A particle in a convex hexagon

The vertices are A(0, 0), B(6, 0), C(7, 1), D(6, 2), E(3, 2) and F(1, 1). Bound the lowest eigenvalue λ of the continuum −∇² with hard walls.

Bounds are rounded outwards (lower ones down, upper ones up), and mean energies are rounded up. Gaps and errors come from the printed bounds.

Each side has a linear function d that vanishes on it, and a point's distance from it is d/|∇d|.

side | function | length | value at (4, 1) | length/distance
AB | d₁ = y | 6 | 1 | 6
BC | d₂ = y + 6 − x | √2 | 3 | 2/3
CD | d₃ = 8 − x − y | √2 | 3 | 2/3
DE | d₄ = 2 − y | 3 | 1 | 3
EF | d₅ = x + 1 − 2y | √5 | 3 | 5/3
FA | d₆ = x − y | √2 | 3 | 2/3

The area is S = 10.5, the perimeter P = 15.479, and the last column adds up to Q = 12.667. As d₁ + d₄ = 2, the inradius is R ≤ 2/(1 + 1) ≤ 1.000. With j = 2.4048255… the first zero of J₀, the classical inequalities for convex regions give:

name | inequality | bound
Hersch | λ ≥ (π/2R)² | 2.467
Makai | λ ≥ (πP/4S)² | 1.340
Faber–Krahn | λ ≥ πj²/S | 1.730
Pólya–Szegő | λ ≤ j²Q/2S | 3.489
Pólya | λ ≤ (πP/2S)² | 5.363

Next, |∇ψ|² = (∂yψ)² + (∂xψ)². The longest chords in these directions are 2×(0, 1) (between E and (3, 0)) and 6×(1, 0) (between F and C). On a chord t×v, the squared derivative along v costs at least π²/t², so λ ≥ π²(1/4 + 1/36) ≥ 2.741.

Barta's bound is the infimum of −∇²φ/φ for a positive φ. With φ = d₁ d₄ d₆^0.3 that ratio is

0.42/d₆² + 2/(d₁d₄) + 0.6/(d₁d₆) − 0.6/(d₄d₆).

Exact Bernstein coefficients on 19 triangles show it to be at least 2. At (6.9495, 1.0498), where d = (1.0498, 0.1003, 0.0007, 0.9502, 5.8499, 5.8997), it is 2.007. This bound is below Hersch's.

Crouzeix–Raviart elements prove λ₂ ≥ 4.21, so Temple's bound is mean − variance/(4.21 − mean). The trial states are d₁d₂d₃d₄d₅d₆ times a polynomial. The mean energy and variance below belong to the polynomial that is best for Temple, and Rayleigh's upper bound has its own.

degree | terms | mean | variance | Temple | Rayleigh | gap/Rayleigh | time
0 | 1 | 4.299 | 23.2 | no bound | 4.299 | – | 6 ms
1 | 3 | 3.215 | 3.94 | no bound | 3.148 | – | 8 ms
2 | 6 | 3.0511 | 2.83 | 0.609 | 3.009 | 80% | 10 ms
4 | 15 | 3.059 | 1.3869 | 1.854 | 2.957 | 37% | 20 ms
6 | 28 | 3.073 | 1.033 | 2.164 | 2.943 | 26% | 30 ms
8 | 45 | 3.067 | 0.831 | 2.339 | 2.9386 | 20% | 40 ms

Lehmann–Goerisch with 756 quintic finite-element functions gives 2.935663 ≤ λ ≤ 2.935673. Measured from the latter, Temple's error at degree 8 is about 200 times Rayleigh's. At F, with 161.6°, ψ grows as r^1.11, but these polynomials as r².